Certified bond orders and spin correlations of p-divinylbenzene in the Hubbard model

The molecule is C₁₀H₁₀, with the SMILES C=Cc1ccc(C=C)cc1. Its 10 carbons, numbered in that order, have one π orbital each, and the 10 bonds are 1–2–…–8, 9–10, 3–10 and 6–9. The Hamiltonian is H = −t Σ hᵢⱼ + U Σ nᵢ↑nᵢ↓, where hᵢⱼ = Σσ (c†ᵢσ cⱼσ + h.c.) hops along a bond. Here t = 1 and U = 2, so energies are in units of t.

Consider the lowest state of this finite lattice model with 10 π electrons and total spin S = Sᶻ = 0, or the equal mixture if there are several. We bound its expectation values of 10 local operators X, such as h₁₂, n₁↑n₁↓ and S₁·S₂. A bond's order is ⟨hᵢⱼ⟩/2.

Bounds are rounded outwards (lower ones down, upper ones up). Ratios and percentages come from the printed numbers.

The Hückel levels are ±2.214, ±1.675, ±1 (twice) and ±0.539, so 10 free electrons close a shell below a gap of 1.078. Atom by atom, the frontier orbitals are (0.47, 0.26, −0.34, −0.22, 0.22, 0.34, −0.26, −0.47, 0.22, −0.22) at −0.539 and (0.47, −0.26, −0.34, 0.22, 0.22, −0.34, −0.26, 0.47, 0.22, 0.22) at 0.539. A Lanczos vector of spin 0 over 63,504 determinants shows that the lowest singlet has ⟨H⟩ ≤ −8.6395, against −7.8611 for the best determinant found, a correlation energy of 0.7784. So that singlet's ⟨X⟩ lies between the least and greatest values over all moments that obey its ceiling on ⟨H⟩, make ⟨A†B⟩ a positive semidefinite matrix, and have ⟨A†Z⟩ = 0 for Z = Σnᵢ − 10 and the total Sᶻ and S⁺. They are also invariant under spin rotations, particle–hole conjugation and the four permutations of the atoms that preserve H. A and B run over 1, cᵢσ, nᵢ, nᵢ↑nᵢ↓, cᵢ↑cᵢ↓ and the spins Sᵢ and the families below, together with adjoints, spin-rotated images and i ↔ j.

level | added | moments | ⟨H⟩ ≥ | room under the ceiling | room/correlation energy | seconds for all X
1 | nᵢ↓cᵢ↑ on the 10 atoms | 111 | −8.9793 | 0.3398 | 44% | 0.9
2 | Sᶻᵢcⱼ↑ + S⁻ᵢcⱼ↓ on the 10 bonds; Sᶻᵢcₖ↑ + S⁻ᵢcₖ↓ on the 12 pairs i, k two bonds apart | 327 | −8.7273 | 0.0878 | 11% | 2.9
3 | c†ⱼ↓cᵢ↑cᵢ↓ on the 10 bonds; c†ᵢσ cⱼσ′ and cᵢσ cⱼσ′ on the 10 bonds; nᵢcⱼ↑ on the 10 bonds; the spin-½ parts of c†cc, one factor per atom, on the 12 connected triples | 1528 | −8.6566 | 0.0171 | 2.2% | 68
4 | stationarity conditions, ⟨[H, A†B]⟩ = 0, true of any eigenstate, for A and B of the form cᵢ↑ or nᵢ↓cᵢ↑ | 1528 | −8.6550 | 0.0155 | 2.0% | 65

Each end of each interval on ⟨X⟩ has its own verified certificate.

X | free electrons | level 1 | level 2 | level 3 | level 4 | symmetry-averaged trial state
h₁₂ | 1.812 | [1.04, 1.90] | [1.39, 1.81] | [1.549, 1.730] | [1.617, 1.673] | 1.658
h₂₃ | 0.827 | [0.35, 1.35] | [0.53, 1.07] | [0.661, 0.894] | [0.735, 0.811] | 0.765
h₃₄ | 1.201 | [0.75, 1.33] | [0.98, 1.26] | [1.089, 1.208] | [1.126, 1.176] | 1.158
h₄₅ | 1.389 | [0.81, 1.67] | [1.10, 1.50] | [1.210, 1.388] | [1.264, 1.339] | 1.305
h₁₂ − h₂₃ | 0.985 | [−0.19, 1.47] | [0.38, 1.23] | [0.680, 1.045] | [0.808, 0.937] | 0.893
n₁↑n₁↓ | 0.250 | [0.042, 0.235] | [0.094, 0.190] | [0.1208, 0.1643] | [0.1381, 0.1466] | 0.1438
n₃↑n₃↓ | 0.250 | [0.082, 0.273] | [0.144, 0.227] | [0.1727, 0.2105] | [0.1848, 0.2003] | 0.1935
S₁·S₂ | −0.308 | [−0.66, 0.66] | [−0.531, −0.349] | [−0.4901, −0.4129] | [−0.4625, −0.4404] | −0.4556
S₂·S₃ | −0.064 | [−0.61, 0.61] | [−0.204, −0.014] | [−0.134, −0.054] | [−0.109, −0.070] | −0.086
S₄·S₁₀ | 0.000 | [−0.63, 0.63] | [−0.077, 0.094] | [−0.001, 0.064] | [0.004, 0.061] | 0.035

Level 1 proves that the interaction lowers ⟨n₁↑n₁↓⟩. Level 2 proves that bond 1–2 has a higher order than 2–3, that the interaction lowers ⟨S₁·S₂⟩ and that the interaction lowers ⟨n₃↑n₃↓⟩. Level 4 proves that the spins on atoms 4 and 10 are ferromagnetically correlated. Subtracting level 4's intervals of h₁₂ and h₂₃ would give [0.806, 0.938], 1.02 times as wide as bounding the difference itself. Stationarity narrows the intervals by 12% for S₄·S₁₀ up to 80% for n₁↑n₁↓.

A worse trial state raises the ceiling. At level 3 the interval for h₂₃ then grows like this:

ceiling raised by | room | interval | width/√room
0 | 0.0171 | [0.661, 0.894] | 1.8
0.02 | 0.0371 | [0.606, 0.949] | 1.8
0.05 | 0.0671 | [0.546, 1.008] | 1.8
0.3 | 0.3171 | [0.277, 1.271] | 1.8

From the first row to the third, the width goes as the room to the power 0.50, near the ½ expected if the least energy at fixed ⟨X⟩ is quadratic in ⟨X⟩.